Lowest level of a polyomino of 13 squares with repulsive and attractive walls

A B C ·
D E F ·
G H I J
K L M ·

In the union of these 13 unit squares, a particle has the energy ∫|∇ψ|² + ∮αψ², so that ∂ψ/∂n + αψ = 0 on the boundary. Here α = −2 along the bottom of KLM, the right of CF and the top of J; and α = 1 on every other wall. Bound the lowest eigenvalue λ, in the continuum, and decide its sign. Where is the coarse lower bound's slack?

Bounds are rounded outwards (lower ones down, upper ones up). Gaps come from the printed numbers.

A constant ψ gives λ ≤ (1×10 − 2×6)/13 = −2/13. Along a straight run of squares, the energy per unit probability is at least the lowest level of an interval with the same length and end coefficients.

direction | runs | length | α at the ends | level ≥
along x | ABC, DEF | 3 | −2, 1 | −4.0001
along x | GHIJ | 4 | 1, 1 | 0.2899
along x | KLM | 3 | 1, 1 | 0.4340
along y | ADGK, BEHL, CFIM | 4 | −2, 1 | −4.0001
along y | J | 1 | −2, 1 | −4.0958

No square's two runs are cheaper than A's, so slicing gives λ ≥ −8.0002.

From above, try a piecewise bilinear ψ with these corner values:

 0  0  0  1  ·
 0  0  0  1  ·
 0  0  0  1  1
 1  2  2  1  0
10 17 17 10  ·

Summed over A to M, ∫|∇ψ|² = (0 + 0 + 6 + 0 + 0 + 6 + 16 + 24 + 10 + 4 + 996 + 1350 + 996)/6 = 568 and ∫ψ² = (0 + 0 + 12 + 0 + 0 + 12 + 28 + 48 + 40 + 22 + 2514 + 3924 + 2514)/36 = 1519/6. The integral of ψ² is 1994/3 where α = −2 and 226/3 where α = 1. So λ ≤ −84/31 ≤ −2.709.

Hersch's method gives each shared edge its own number p, and adds p∫ψ² over that edge to the energy on one side and −p∫ψ² on the other, which changes nothing in total. Each square then separates into intervals with these Robin coefficients at their ends (α at walls), and λ is at least the lowest square's level. The table gives each interval's two coefficients and its ground state, with rounded constants and coordinates measured within the square, and adds up the exact levels, each rounded down.

square | x ends: ground state | y ends: ground state | level ≥
A | (1, −0.977): sinh(0.973x + 2.1) | (−1.59, 1): cosh(1.62(1−y) + 0.72) | −0.9472 − 2.6236 = −3.5708
B | (0.977, −1.916): cosh(1.94x + 0.55) | (−0.378, 1): sin(0.449(1−y) + 0.42) | −3.7723 + 0.2016 = −3.5707
C | (1.916, −2): cosh(2.00x + 1.9) | (−0.225, 1): sin(0.659(1−y) + 0.58) | −4.0064 + 0.4343 = −3.5721
D | (1, −0.291): sin(0.580x + 0.53) | (−1.968, 1.59): cosh(1.98(1−y) + 1.1) | 0.3366 − 3.9054 = −3.5688
E | (0.291, −0.797): cosh(0.937x + 0.32) | (−1.566, 0.378): cosh(1.64(1−y) + 0.23) | −0.8781 − 2.6939 = −3.5720
F | (0.797, −2): cosh(2.03x + 0.41) | (0.356, 0.225): cos(0.742y − 0.45) | −4.1222 + 0.5503 = −3.5719
G | (1, −0.233): sin(0.650x + 0.58) | (−1.998, 1.968): cosh(2.00(1−y) + 2.4) | 0.4227 − 3.9943 = −3.5716
H | (0.233, 0.113): cos(0.577x − 0.38) | (−1.967, 1.566): cosh(1.98(1−y) + 1.1) | 0.3330 − 3.9037 = −3.5707
I | (−0.113, 0.162): cos(0.174x + 0.58) | (−1.777, −0.356): cosh(1.90(1−y) − 0.19) | 0.0301 − 3.6014 = −3.5713
J | (−0.162, 1): cos(0.724x + 0.22) | (1, −2): cosh(2.02y + 0.54) | 0.5241 − 4.0958 = −3.5717
K | (1, −0.229): sin(0.655x + 0.58) | (−2, 1.998): cosh(2.00(1−y) + 3.8) | 0.4285 − 4.0002 = −3.5717
L | (0.229, 0.217): cos(0.656x − 0.34) | (−2, 1.967): cosh(2.00(1−y) + 2.4) | 0.4298 − 4.0025 = −3.5727
M | (−0.217, 1): cos(0.668x + 0.31) | (−2, 1.777): cosh(2.00(1−y) + 1.4) | 0.4459 − 4.0176 = −3.5717

Hence λ ≥ −3.5727, set by L. Subdividing tightens this. Each row below uses the optimal p on its grid for the lower bound, and Rayleigh–Ritz with piecewise biquadratic functions for the upper one. The best trial state's kinetic energy is 4.15. Graded parts grow as 1:3:5:… from both ends.

parts per side | numbers p | functions | lower | upper | gap/kinetic energy | time
1 | 18 | 69 | −3.5720 | −3.5039 | 1.6% | 10 ms
2 equal | 88 | 241 | −3.5673 | −3.5604 | 0.17% | 30 ms
4 graded | 384 | 897 | −3.5663 | −3.5647 | 0.039% | 50 ms
8 graded | 1600 | 3457 | −3.56590 | −3.56567 | 0.0055% | 0.2 s
16 graded | 6528 | 13569 | −3.565788 | −3.565744 | 0.0011% | 0.9 s

The attraction pulls λ below zero, which the constant trial state is the first to prove.

With undivided squares, the best p makes all 13 levels equal, and their Lagrange multipliers act as probabilities. On the best trial state the 13 inequalities have a total slack of −3.565744 − (−3.5720) ≈ 0.0063. The shares, uncertified, are:

square | multiplier | trial probability | slack
L | 42.5% | 42.8% | 0.4%
K | 27.0% | 27.4% | 0.1%
M | 27.5% | 27.3% | 8.0%
H | 0.8% | 0.8% | 0.6%
I | 0.7% | 0.6% | 39.9%
G | 0.5% | 0.5% | <0.1%
F | 0.3% | 0.2% | 6.1%
J | 0.5% | 0.2% | 44.1%
E | <0.1% | <0.1% | 0.6%
the other four together | 0.2% | 0.2% | 0.2%